Consistent marginals for the spin-(½, ½, 1, ½, ½) Heisenberg chain of bow ties

Each cell n ∈ ℤ has spins aₙ, bₙ, cₙ, dₙ and fₙ of lengths ½, ½, 1, ½ and ½ (ħ = 1), and

H = Σₙ [aₙ·cₙ + bₙ·cₙ + cₙ·dₙ + cₙ·fₙ + 0.5 (aₙ·bₙ + dₙ·fₙ) + 1.5 (dₙ·aₙ₊₁ + fₙ·bₙ₊₁)].

Bound the ground-state energy per cell, e, by requiring a cluster's density matrix to look translation invariant.

Gaps and percentages come from the printed, rounded numbers, unless stated otherwise.

On the consecutive sites a₁, b₁, c₁, d₁, f₁, a₂, b₂, c₂ (written a₁…c₂), sharing each term equally among its copies gives

K = (1/2) (a₁·c₁ + a₂·c₂ + b₁·c₁ + b₂·c₂ + d₁·f₁) + c₁·d₁ + c₁·f₁ + (1/4) (a₁·b₁ + a₂·b₂) + (3/2) (d₁·a₂ + f₁·b₂),

whose translates add up to H. The lowest sectors of K begin at −3.727 for total spin 0 (19 multiplets), −4.02873 for 1 (43) and −3.318 for 2 (40). So e ≥ −4.0288 (bounds are verified and rounded outwards). Averaged over translations, the true state has the same reduced density matrix (marginal) on a₁b₁c₁ and a₂b₂c₂, and minimizing ⟨K⟩ under that condition raises the bound to −3.9939. To see what matters, each row below requires one more operator to have the same mean on all its copies in the cluster. Each was picked for its gain and simplicity, from up to 13 tried at that step.

operator | copies' means in the previous optimal density matrix | e ≥ | part of the full gain so far | lost if only this row is dropped (from unrounded values)
aₙ·bₙ | 0.25, 0.13 | −3.9972 | 91% | 36%
{aₙ·cₙ, cₙ·bₙ} (anticommutator) | 0.74, 0.64 | −3.9961 | 94% | 2%
aₙ·cₙ | −0.669, −0.649 | −3.9960 | 94% | 6%
bₙ·cₙ | −0.683, −0.646 | −3.9939 | 100% | 6%

The multipliers of these conditions add terms that cancel between translates. Rounded, they give the certificate

K′ = 0.389 a₁·c₁ + 0.611 a₂·c₂ + 0.389 b₁·c₁ + 0.611 b₂·c₂ + c₁·d₁ + c₁·f₁ + 0.449 a₁·b₁ + 0.051 a₂·b₂ + 0.5 d₁·f₁ + 1.5 d₁·a₂ + 1.5 f₁·b₂ − 0.042 {a₁·c₁, c₁·b₁} + 0.042 {a₂·c₂, c₂·b₂}.

The lowest sectors of K′ begin at −3.9944 for total spin 0, −3.9938 for 1 and −3.291 for 2. So e ≥ −3.9944. The last row's −3.9939 uses the multipliers before rounding, in a separate certificate.

Matrix-product states of bond dimension χ give e ≤ −3.296 (χ = 2), −3.779 (χ = 4), −3.853 (χ = 8), −3.869 (χ = 16) and −3.870 (χ = 32). The best product state found has −2.500, so the correlation energy is about 1.370. The table's three lower bounds impose no condition, equal means for the terms of H, and equal marginals. The gap from the third to −3.870 is given relative to the correlation energy.

best cluster tried of each length | states | no condition | terms of H | marginals | gap | time
c₁…c₂ | 144 | −4.299 | −4.299 | −4.299 | 31% | 0.1 s
b₁…c₂ | 288 | −4.175 | −4.150 | −4.150 | 20% | 0.1 s
a₁…c₂ | 576 | −4.0288 | −3.995 | −3.9939 | 9.0% | 0.2 s
d₁…b₃ | 768 | −3.993 | −3.993 | −3.993 | 9.0% | 0.2 s
a₁…f₂ | 2304 | −4.407 | −3.995 | −3.993 | 9.0% | 0.7 s
a₁…a₃ | 4608 | −4.234 | −3.962 | −3.955 | 6.2% | 3 s

Hence −3.955 ≤ e ≤ −3.870. The lower bound comes from the marginals on a₁…a₃, by a separate certificate that is not printed. On a₁…a₃, operators outside H close 8% of the gap left at −3.962.

uncertified mean (a selection) | optimum on 8 spins | on 11 | trial state
aₙ·cₙ | −0.660 | −0.657 | −0.639
bₙ·cₙ | −0.660 | −0.649 | −0.639
cₙ·dₙ | −0.661 | −0.637 | −0.639
cₙ·fₙ | −0.661 | −0.657 | −0.639
aₙ·bₙ | 0.159 | 0.160 | 0.165
dₙ·fₙ | 0.159 | 0.160 | 0.165
dₙ·aₙ₊₁ | −0.504 | −0.508 | −0.492
fₙ·bₙ₊₁ | −0.504 | −0.501 | −0.492

The optimum has entropy 1.88 bits on a₁…c₂ but 2.37 on a₁b₁c₁, a drop that no translation-invariant state can have. On a₁…a₃ the drop is 1.4 bits.

With coefficient g on O = dₙ·aₙ₊₁ + fₙ·bₙ₊₁, equal marginals within a₁…a₃ and freshly optimized trial states with χ ≤ 16 give:

g | e ≥ | e ≤ | product state | gap | ⟨O⟩ at the optimum | in the trial state
0.375 | −2.978 | −2.941 | −1.937 | 3.7% | −0.694 | −0.619
0.75 | −3.264 | −3.204 | −2.125 | 5.6% | −0.822 | −0.774
1.5 | −3.955 | −3.869 | −2.500 | 6.3% | −1.009 | −0.984
2.25 | −4.765 | −4.664 | −2.875 | 5.6% | −1.143 | −1.130
3 | −5.659 | −5.552 | −3.250 | 4.6% | −1.236 | −1.232